Two-electron density-matrix bounds for the pyrrolyl radical (C₄H₄N) with C2–H2 and C3–H3 at 1.6 Å, (9e, 9o)

The model geometry is planar C2v, with these bond lengths in Å: C1–N, C4–N 1.33; C1–C2, C3–C4 1.44; C2–C3 1.36; C1–H1, C4–H4 1.07; C2–H2, C3–H3 1.07. Angles: N–C1–C2 111°, H1–C1–C2 127°, H2–C2–C1 126°. From there C2–H2 and C3–H3 are set to 1.6 Å, the pieces moving rigidly. H is the Coulomb Hamiltonian of 9 electrons in the 9 natural orbitals of a ²A₂ CASSCF/6-31G solution, with 13 inner orbitals (8 a₁, 5 b₂) kept full. This finite model is defined by its integrals in double precision, and its lower bounds say nothing about the continuum.

Orbitals (C2v labels; main atomic weights):
1 (b₁): π(C–N, C–C); C2/C3 2p 43%, C1/C4 2p 37%
2 (a₁): σ(C2–H2, C3–H3); C2/C3 2p 43%, H2/H3 1s 43%
3 (b₂): σ(C2–H2, C3–H3); H2/H3 1s 50%, C2/C3 2p 35%
4 (b₁): π(C–N, C–C); C2/C3 2p 51%, N 2p 39%
5 (a₂): π(C1–C2, C3–C4); C1/C4 2p 84%, C2/C3 2p 16%
6 (b₁): π*(C–N); C1/C4 2p 53%, N 2p 42%
7 (a₁): σ*(C2–H2, C3–H3); H2/H3 1s 56%, C2/C3 2p 30%
8 (a₂): π*(C2–C3); C2/C3 2p 84%, C1/C4 2p 15%
9 (b₂): σ*(C2–H2, C3–H3); H2/H3 1s 49%, C2/C3 2p 32%

The determinant Φ with occupations |222210000⟩ and unpaired spins up lies at −207.8979 hartree. E is H's lowest doublet eigenvalue, in millihartree (mEh) from there, and −E will be called the correlation energy. How closely does each positivity condition bound E, and what does it forbid?

Energy bounds are rounded outwards (lower ones down, upper ones up). The gaps and percentages that follow come from the printed numbers, and are rounded down where marked ≥.

⟨H⟩ is linear in the one- and two-electron density matrices (the moments), so its minimum under conditions that every state obeys is a lower bound, here certified in interval arithmetic. The minimizing moments are called the optimum. With annihilators a, occupations n = a†a and their total N, ⟨B†B⟩ ≥ 0 for any linear combination B of monomials aa (D), a†a† (Q) or a†a (G). For aaa (T1) or a†aa (T2), the three-electron terms cancel in ⟨B†B + BB†⟩ ≥ 0. With S_z = S = 1/2, the sum rules are ⟨X(N↑ − 5)⟩ = ⟨X(N↓ − 4)⟩ = ⟨XS₊⟩ = 0 for X = 1 or a†a. They fix 10 ↑↑, 20 ↑↓ and 6 ↓↓ electron pairs, and 6, 20 and 10 hole pairs. The 1,263 distinct moments fill blocks of these sizes.
operators | A₁ | A₂ | B₁ | B₂
D, Q, ΔS_z = 0 | 21 | 20 | 20 | 20
D, Q, ΔS_z = ±1 | 6 | 10 | 10 | 10
G, ΔS_z = 0 | 42 | 40 | 40 | 40
G, ΔS_z = ±1 | 21 | 20 | 20 | 20
T1, ΔS_z = ±1/2 | 82 | 82 | 78 | 82
T1, ΔS_z = ±3/2 | 22 | 22 | 18 | 22
T2, ΔS_z = ±1/2 | 264 | 264 | 261 | 264
T2, ΔS_z = ±3/2 | 82 | 82 | 78 | 82

H couples Φ by V = 170 mEh to a function with occupations |211210101⟩ that lies Δ = 1295 above it, so those two alone reach about Δ/2 − √(V² + Δ²/4) = −22. Full CI (2,200 ²A₂ functions) gives a state Ψ with the leading weights |222210000⟩ 0.813, |211210101⟩ 0.033, |122211000⟩ 0.017, |222111000⟩ 0.016, |222012000⟩ 0.011, |220210200⟩ 0.0099 and occupations 1.930, 1.919, 1.910, 1.881, 1.014, 0.093, 0.090, 0.082, 0.081. Ψ proves E ≤ −149.577 and is numerically exact, so a lower bound's gap to that is its own slack. Among cheaper upper bounds, CISD (116 functions) gives −131.3, CISDT (534 functions) gives −137.2 and CISDTQ (1,287 functions) gives −148.47, with excitations counted by orbital occupations.

In the ladder, Pauli caps each spin orbital at one electron. An eigenvalue is the least value of a condition's mean square over B with coefficients of norm 1, and the last column has those below −10⁻⁵ of the next two conditions, at each optimum.
conditions | E ≥ | gap | gap over −E | seconds | eigenvalues
D | −3219 | 3069.423 | 2052% | 1 | Q −2.7, G −13
D+Pauli | −2783 | 2633.423 | 1761% | 1.1 | Q −1.0, G −6.0
DQ | −1233 | 1083.423 | 724% | 1.2 | G −2.9, T1 −0.44
DG | −175.2 | 25.623 | 17% | 1.9 | Q −0.046, T1 −0.047
DQG | −168.83 | 19.253 | 13% | 1.4 | T1 −0.024, T2 −0.038
DQG+T1 | −155.80 | 6.223 | 4.2% | 3.8 | T2 −0.0093
DQG+T2 | −150.325 | 0.748 | 0.50% | 25 | T1 −0.00016
DQG+T1+T2 | −150.316 | 0.739 | 0.49% | 24 | –

D alone lets orbital 2 [σ(C2–H2, C3–H3)] hold 3.63 electrons, and Pauli closes 14% of the D gap.

The D+Pauli optimum violates Q, for example on orbitals 1 [π(C–N, C–C)] and 5 [π(C1–C2, C3–C4)]. For B = a†₁↑a†₅↑, B†B = (1−n₁↑)(1−n₅↑) = 1 − n₁↑ − n₅↑ + n₁↑n₅↑ has the mean 0.001 in Ψ, but −0.965 in that optimum. In all, Q closes 59% of the D+Pauli gap. Imposing this inequality alone gives E ≥ −2772, or 0.7% of the gain from Q. All of Q on these 2 orbitals gives E ≥ −2602, or 12% of that gain.

The DQ optimum violates G, for example on orbitals 1 [π(C–N, C–C)], 2 [σ(C2–H2, C3–H3)], 8 [π*(C2–C3)] and 9 [σ*(C2–H2, C3–H3)]. Take B₁ = a†₁↓a₂↓ and B₂ = a†₈↑a₉↑.
rounded mean of | Ψ | DQ
B₁†B₁ = (1−n₁↓)n₂↓ = n₂↓ − n₁↓n₂↓ | 0.045 | 0.013
B₂†B₂ = (1−n₈↑)n₉↑ = n₉↑ − n₈↑n₉↑ | 0.039 | −0.217
B₁†B₂ = a†₂↓a₁↓a†₈↑a₉↑ = a†₂↓a†₈↑a₉↑a₁↓ | 0.009 | −0.834
The last column's −0.217 for B₂ is already impossible, and the cross term makes it worse. For B = B₁ + B₂, ⟨B†B⟩ = 0.013 − 0.217 − 2×0.834 = −1.872, against 0.102 in Ψ. In all, G closes 98% of the DQ gap. Imposing this 2×2 block alone gains next to nothing. All of G on these 4 orbitals gains next to nothing.

The DG optimum violates Q, for example on orbitals 4 [π(C–N, C–C)], 6 [π*(C–N)] and 8 [π*(C2–C3)]. Take B₁ = a†₈↑a†₈↓, B₂ = a†₆↑a†₆↓ and B₃ = a†₄↑a†₄↓.
rounded mean of | Ψ | DG
B₁†B₁ = (1−n₈↑)(1−n₈↓) = 1 − n₈↑ − n₈↓ + n₈↑n₈↓ | 0.942 | 0.934
B₂†B₂ = (1−n₆↑)(1−n₆↓) = 1 − n₆↑ − n₆↓ + n₆↑n₆↓ | 0.931 | 0.932
B₃†B₃ = (1−n₄↑)(1−n₄↓) = 1 − n₄↑ − n₄↓ + n₄↑n₄↓ | 0.030 | 0.016
B₁†B₂ = a₈↓a₈↑a†₆↑a†₆↓ = a†₆↑a†₆↓a₈↓a₈↑ | 0.005 | 0.013
B₁†B₃ = a₈↓a₈↑a†₄↑a†₄↓ = a†₄↑a†₄↓a₈↓a₈↑ | −0.094 | −0.088
B₂†B₃ = a₆↓a₆↑a†₄↑a†₄↓ = a†₄↑a†₄↓a₆↓a₆↑ | −0.105 | −0.131
For B = B₁ + B₂ + 7B₃, the last column gives ⟨B†B⟩ = 0.934 + 0.932 + 49×0.016 + 2×0.013 − 14×0.088 − 14×0.131 = −0.390, against 0.567 in Ψ. In all, Q closes 25% of the DG gap. Imposing this 3×3 block alone gains next to nothing. All of Q on these 3 orbitals gains next to nothing.

The DQG optimum violates T1, for example on orbitals 4 [π(C–N, C–C)], 6 [π*(C–N)] and 8 [π*(C2–C3)]. Take B₁ = a₈↑a₆↓a₆↑ and B₂ = a₈↑a₄↓a₄↑ (braces are anticommutators).
rounded mean of | Ψ | DQG
{B₁†, B₁} = n₆↑n₆↓n₈↑ + (1−n₆↑)(1−n₆↓)(1−n₈↑) = 1 − n₆↑ − n₆↓ − n₈↑ + n₆↑n₆↓ + n₆↑n₈↑ + n₆↓n₈↑ | 0.890 | 0.920
{B₂†, B₂} = n₄↑n₄↓n₈↑ + (1−n₄↑)(1−n₄↓)(1−n₈↑) | 0.020 | 0.009
{B₁†, B₂} = [n₈↑ + (1−n₈↑)]a†₆↑a†₆↓a₄↓a₄↑ = a†₆↑a†₆↓a₄↓a₄↑ | −0.105 | −0.129
In the last column the cross term's size exceeds the Cauchy–Schwarz limit √(0.920×0.009) = 0.091. For B = B₁ + 5B₂, ⟨B†B + BB†⟩ = 0.920 + 25×0.009 − 10×0.129 = −0.145, against 0.340 in Ψ. In all, T1 closes 68% of the DQG gap. Imposing this 2×2 block alone gives E ≥ −168.75, or 0.6% of the gain from T1. All of T1 on these 3 orbitals gives E ≥ −168.68, or 1.2% of that gain.

The DQG optimum violates T2, for example on orbitals 1, 4 [π(C–N, C–C)], 6 [π*(C–N)] and 8 [π*(C2–C3)]. Take B₁ = a†₆↑a₈↑a₄↓ and B₂ = a†₆↑a₈↑a₁↓.
rounded mean of | Ψ | DQG
{B₁†, B₁} = n₄↓(1−n₆↑)n₈↑ + (1−n₄↓)n₆↑(1−n₈↑) = n₆↑ − n₄↓n₆↑ + n₄↓n₈↑ − n₆↑n₈↑ | 0.050 | 0.029
{B₂†, B₂} = n₁↓(1−n₆↑)n₈↑ + (1−n₁↓)n₆↑(1−n₈↑) | 0.048 | 0.023
{B₁†, B₂} = [(1−n₆↑)n₈↑ − n₆↑(1−n₈↑)]a†₄↓a₁↓ = −(n₆↑ − n₈↑)a†₄↓a₁↓ | −0.042 | −0.034
In the last column the cross term's size exceeds the Cauchy–Schwarz limit √(0.029×0.023) = 0.026. For B = B₁ + B₂, ⟨B†B + BB†⟩ = 0.029 + 0.023 − 2×0.034 = −0.016, against 0.014 in Ψ. In all, T2 closes 96% of the DQG gap. Imposing this 2×2 block alone gives E ≥ −168.75, or 0.4% of the gain from T2. All of T2 on these 4 orbitals gives E ≥ −167.17, or 9.0% of that gain.

T2 closes 88% of the DQG+T1 gap. Its eigenvalue −0.0093 at that optimum belongs to B = 0.29 a†₇↓a₉↓a₂↓ + 0.28 a†₇↑a₉↑a₂↓ + 0.27 n₇↑a₃↓ − 0.26 n₃↑a₃↓ + 0.22 n₇↓a₃↓ + …

The optima's moments, here and above, are uncertified. In this selection, n with no arrow counts both spins, and S is an orbital's spin.
rounded mean of | Ψ | DQG+T1+T2 | DQG+T1 | DQG | DQ
n₁ | 1.930 | 1.929 | 1.930 | 1.919 | 1.000
n₂ | 1.919 | 1.918 | 1.915 | 1.913 | 1.000
n₃ | 1.910 | 1.909 | 1.900 | 1.899 | 1.000
n₄ | 1.881 | 1.878 | 1.858 | 1.818 | 1.000
n₅ | 1.014 | 1.015 | 1.028 | 1.054 | 1.000
n₆ | 0.093 | 0.094 | 0.096 | 0.103 | 1.000
n₇ | 0.090 | 0.091 | 0.103 | 0.109 | 1.000
n₈ | 0.082 | 0.084 | 0.085 | 0.099 | 1.000
n₉ | 0.081 | 0.082 | 0.085 | 0.085 | 1.000
a†₇↑a†₇↓a₃↓a₃↑ | −0.105 | −0.106 | −0.101 | −0.119 | 0.000
a†₆↑a†₆↓a₄↓a₄↑ | −0.105 | −0.105 | −0.107 | −0.129 | −0.077
a†₇↑a†₇↓a₂↓a₂↑ | −0.099 | −0.099 | −0.105 | −0.108 | 0.000
S₂·S₃ | −0.027 | −0.027 | −0.026 | −0.024 | 0.028
S₁·S₄ | −0.019 | −0.019 | −0.017 | −0.020 | 0.096

So −150.316 ≤ E ≤ −149.577. CISD provably holds at least 131.3/168.83 ≥ 77.7% of the correlation energy by DQG, and 131.3/150.316 ≥ 87.3% by DQG+T1+T2.